Lowest energy at 4 flux quanta per cell in a rectangular lattice with plane group p2mg

A spinless charge in the infinite plane has H = (−i∇ − A)² + V, with

V = 0.8 C₁ − 0.6 C₂
C₁ = sin x sin y
C₂ = sin x sin 2y

The coordinates are the phases bᵢ·r of the cell's reciprocal basis, so ∇² = ∂x² + 0.75∂y², with energies in units of ħ²b₁²/2m. Reciprocal vectors G = (h, j) have integer entries, and |G|² = h² + 0.75j². Lengths are in units of 1/b₁. The field B = curl A is uniform, and B times the cell's area is 2π × 4. Bound the bottom E₀ of the spectrum.

Bounds are rounded outwards (lower ones down, upper ones up) unless marked ≈, and the factors exp(−X/2) and √(1 − exp(−X)) below are rounded up. Percentages come from the printed numbers.

The cell's area is 4π²/√0.75, so B ≈ 0.551329, and without V the Landau levels are (2n + 1)B. Term by term V ≥ −(0.8×1 + 0.6×1) = −1.4, and subdividing the cell proves V ≥ v = −1.22. Hence E₀ ≥ B + v ≥ −0.669. By the diamagnetic inequality, E₀ is also at least its value with no field, which plane waves put above −0.118. To mix the two, let K = (−i∇ − A)² ≥ B and write H = 0.5K + (0.5K + V). The bracket is at least the bottom of −0.5∇² + V, which plane waves put above −0.242. So E₀ ≥ 0.5B − 0.242 ≥ 0.033, better than either.

Let P project on the lowest Landau level. It turns a wave exp(iG·r) into exp(−X/2) times a unitary, with X = |G|²/2B. These are the waves of V and V²:

wave | G² | sum of coefficients' sizes ≤ | X | exp(−X/2) ≤
C₁ | 1.75 | 1 | 1.587 | 0.453
C₂ | 4 | 1 | 3.628 | 0.164
C₃ = cos y | 0.75 | 1 | 0.680 | 0.712
C₄ = cos 2y | 3 | 1 | 2.72 | 0.257
C₅ = cos 2x | 4 | 1 | 3.628 | 0.164
C₆ = cos 2x cos y | 4.75 | 1 | 4.308 | 0.117
C₇ = cos 3y | 6.75 | 1 | 6.12 | 0.047
C₈ = cos 2x cos 2y | 7 | 1 | 6.35 | 0.042
C₉ = cos 2x cos 3y | 10.75 | 1 | 9.75 | 0.008
C₁₀ = cos 4y | 12 | 1 | 10.9 | 0.005
C₁₁ = cos 2x cos 4y | 16 | 1 | 14.5 | 0.001

So ‖PVP‖ ≤ 0.8×0.453 + 0.6×0.164 = 0.4608. Each wave leaks out of the level with amplitude √(1 − exp(−X)), so the squared coupling to higher levels is at most (0.8×0.892 + 0.6×0.987)² ≤ 1.706. It's also at most ‖PV²P‖, and
V² = 0.25 − 0.24 C₃ − 0.16 C₄ − 0.25 C₅ + 0.24 C₆ + 0.24 C₇ + 0.16 C₈ − 0.24 C₉ − 0.09 C₁₀ + 0.09 C₁₁
makes that at most 0.25 + 0.24×0.712 + 0.16×0.257 + 0.25×0.164 + 0.24×0.117 + 0.24×0.047 + 0.16×0.042 + 0.24×0.008 + 0.09×0.005 + 0.09×0.001 ≤ 0.552. The two blocks of H are at least B − 0.4608 ≥ 0.0905 and 3B + v ≥ 0.4339. The 2×2 matrix with that diagonal and squared coupling 0.552 gives E₀ ≥ −0.501, which is no improvement. From above, the level's Gaussian state damps each wave by exp(−X). Centred at (1/2, 3/2)π, where C₁ ≈ −1.00 and C₂ ≈ 0, it gives E₀ ≤ 0.388.

The unitaries for (1, 0) and (0, 1) commute up to exp(±2πi × 1/4), so they reduce to 4×4 clock and shift matrices, times phases exp(iθ₁) and exp(iθ₂). Now let P keep N levels. At each θ, Ritz's method gives an upper bound. Any E < (2N + 1)B + v is a lower one if no eigenvalue falls below it on subtracting [PV²P − (PVP)²]/[(2N + 1)B + v − E] (Schur). The best state's energy is stationary in θ, so a grid of half-spacing δ misses it by at most ½Σ|V(G)|(|h| + |j|)²δ² ≈ 4.30δ², an allowance that the lower bounds include.

N | (2N + 1)B + v | E₀ ≥ | E₀ ≤ | width/(B − E₀) | allowance for θ | time
1 | 0.43 | −0.160 | 0.278 | 123% | 0.0082 | 0.2 s
2 | 1.54 | 0.104 | 0.273 | 48% | 0.00091 | 0.6 s
4 | 3.74 | 0.187 | 0.211 | 6.8% | 0.00010 | 0.8 s
8 | 8.15 | 0.19566 | 0.19664 | 0.28% | 0.00010 | 1.0 s
20 | 21.38 | 0.19583 | 0.19594 | 0.031% | 0.00010 | 4.2 s

So 0.19583 ≤ E₀ ≤ 0.19594, and the lattice lowers the energy by between 0.35538 and 0.35550. The lowest level's upper bound alone finds 77% of the proved 0.35538. At other fields:

flux quanta | B | E₀ | B − E₀
0 | 0 | [−0.118, −0.117] | [0.117, 0.118]
2 | 0.2757 | [0.021, 0.023] | [0.252, 0.255]
4 | 0.551329 | [0.19583, 0.19594] | [0.35538, 0.35550]
8 | 1.1027 | [0.593, 0.594] | [0.508, 0.510]